Weighted clusters for the spin-1/2 J–Q model on a modulated ruby lattice, J = (1, 1, 0.2, 0.4), Q = 5

Spins 1/2 sit on an infinite ruby lattice with a periodic pattern of couplings. Its 2D cell has six sites (A1 to A4, B1, B2), and B2(1,0) is B2 shifted by (1,0) cells. Each cell's twelve bonds form four symmetry classes:
class 1, J₁ = 1: A1–B1, A2–B2(1,0), A3–B1(−1,0), A4–B2 (making three-site paths)
class 2, J₂ = 1: A1–A3, A2–A4 (making dimers)
class 3, J₃ = 0.2: A1–A2(0,−1), A3–A4(0,−1) (making dimers)
class 4, J₄ = 0.4: A1–B2, A2–B1, A3–B2, A4–B1 (making three-site paths)
H = Σ J Sᵢ·Sⱼ − Q Σ R counts each bond once, with Q = 5 and ħ = 1. Each cell has a term R on the ring A1–A2(0,−1)–A4(0,−1)–A3. On a ring 1–2–3–4, R = Π₁₂Π₃₄ + Π₁₄Π₂₃, with the singlet projector Πᵢⱼ = 1/4 − Sᵢ·Sⱼ. Bound the ground-state energy per site, e.

Bounds are rounded outwards (lower ones down, upper ones up). Gaps and percentages come from the printed numbers.

Let c₁, c₂, c₃, c₄ be the means of ⟨S·S⟩ over each class and r that of ⟨R⟩ over the rings. Then e = (2/3)c₁ + (1/3)c₂ + (1/15)c₃ + (4/15)c₄ − (5/6)r. One bond has S·S = −3/4, 1/4 at total spin 0, 1, with levels −0.75, 0.25 in classes 1 and 2; −0.15, 0.05 in class 3; −0.3, 0.1 in class 4. R lies between 0 and 3/2. Term by term, e ≥ −0.75 − (1/3) × 0.15 − (2/3) × 0.3 − (1/6) × 7.5 = −2.2500.

Any state bounds e from above. These repeat a unit along the given cell vectors, perhaps with commuting or disjoint gates on top, so that interval arithmetic can evaluate them on the infinite lattice.
optimized unit | repeated by | e ≤
24 unentangled spins | (2,0) (1,−2) | −0.6850
two 12-site clusters | (2,0) (1,−2) | −1.4873
two 12-site clusters joined by three 4-site and two 3-site gates | (2,0) (1,−2) | −1.4905

For Anderson's cluster bound, spread one cell's total couplings, 4 for c₁, 2 for c₂, 0.4 for c₃, 1.6 for c₄ and −5 for r, over the matching terms in a cluster, to make an operator W. Averaged over its symmetry copies, ⟨W⟩ = 6e in the ground state, so e ≥ λ/6 for its lowest eigenvalue λ. The weights can be tuned, and other terms added with weights that cancel over equivalent places, since neither changes that average. These are five of 38 clusters tried with tuned weights, each the best trade-off of bound and simplicity in its size range, except IV, picked as a weaker contrast:
I, B1 with two of its four neighbours and five further sites: B1, A2, A4, A1(0,1), A3(0,1), B2(0,1), B2, B2(1,0)
II, a square with its six neighbours: A1, A3, A4(0,−1), A2(0,−1), B2, B1(0,−1), B1, B1(−1,0), B2(0,−1), B2(1,−1)
III, a triangle with four of its six neighbours and five further sites: A1, A3, B2, A2(0,−1), A4(0,−1), B1(0,−1), B1, B1(−1,0), A2, A4(−1,0), B2(0,−1), B2(1,−1)
IV, B1 with its four neighbours and eight further sites: B1, A2, A4, A1, A3(1,0), B2, B2(1,0), A3, A1(1,0), A2(0,−1), A4(1,−1), A4(0,−1), A2(1,−1)
V, a square with its six neighbours and four further sites: A1, A3, A4(0,−1), A2(0,−1), B2, B1(0,−1), B1, B1(−1,0), B2(0,−1), B2(1,−1), A1(−1,0), A3(1,0), A2(−1,−1), A4(1,−1)

The table has certified lower bounds on e, with the number of free weights in brackets. The gap is from a row's best bound to the best trial state's energy, relative to 1.3863, that state's depth below the infinite-temperature energy −5/48.
cluster | sites | bonds by class | equal weights | tuned weights | added pair terms | added four-site terms | gap | seconds
I | 8 | 2+2+2+4 | −1.5304 | −1.5081 (2) | −1.5081 (3) | −1.5081 (11) | 1.3% | 0.3
II | 10 | 4+2+2+4 | −1.4984 | none free | none free | none free | 0.57% | 0.1
III | 12 | 4+2+2+6 | −1.5539 | −1.4984 (4) | −1.4984 (12) | not run | 0.57% | 0.6
IV | 13 | 4+5+4+6 | −1.6982 | −1.5080 (6) | −1.5075 (14) | not run | 1.2% | 2
V | 14 | 8+2+4+4 | −1.7051 | −1.4981 (2) | −1.4981 (3) | not run | 0.55% | 2
On V, tuned weights close 96% of the gap from −1.7051 and added pair terms none. The 12 sites of III beat the 13 of IV by 0.0091.

Number the sites of II from 1 to 10. Equal weights put 1 for c₁ on 1–7, 2–8, 3–9, 4–10; 1 for c₂ on 1–2, 3–4; 0.2 for c₃ on 1–4, 2–3; 0.4 for c₄ on 1–5, 2–5, 3–6, 4–6; −5 for r on 1–4–3–2. For total Sᶻ = 0, 1, 2, 3, 4, W's lowest levels are −8.9901, −8.9859, −8.9329, −8.8369, −0.0602, and no other sector goes below the least of them. Interval Cholesky factorization proves W ≥ −8.9902, so e ≥ −1.4984.

The best lower bound is the table's entry for V with tuned weights, whose certificate isn't printed. So −1.4981 ≤ e ≤ −1.4905, which is 0.8055 to 0.8131 below the unentangled state's −0.6850. Diagonalizing 18 sites with periods (1,1) (1,−2) gives an uncertified −1.4936.
uncertified mean | optimum of cluster V | best trial state | difference × coefficient in e
c₁ | −0.1089 | −0.0863 | 0.0151
c₂ | −0.5759 | −0.5775 | −0.0005
c₃ | −0.3952 | −0.3980 | −0.0002
c₄ | −0.0083 | −0.0032 | 0.0014
r | 1.4459 | 1.4558 | −0.0083
The last column adds up to 0.0075, which differs from cluster V's gap of 0.0076 owing to rounding.

Retuning cluster III, without added terms, at other values of Q gives these bounds, beside some of its uncertified means:
Q | e ≥ | r
2 | −0.8131 | 1.20
3 | −1.0283 | 1.35
4 | −1.2598 | 1.42
6 | −1.7407 | 1.46
7 | −1.9851 | 1.47
9 | −2.4775 | 1.48
Used as a trial state at another Q, the original ground state has energy e + (−(1/6)r)(Q − 5), which can't be below that row's bound. Since e ≤ −1.4905, Q = 9 gives r ≤ (−2.4775 + 1.4905)/(−2/3) ≤ 1.481 and Q = 3 gives r ≥ (−1.0283 + 1.4905)/(1/3) ≥ 1.386.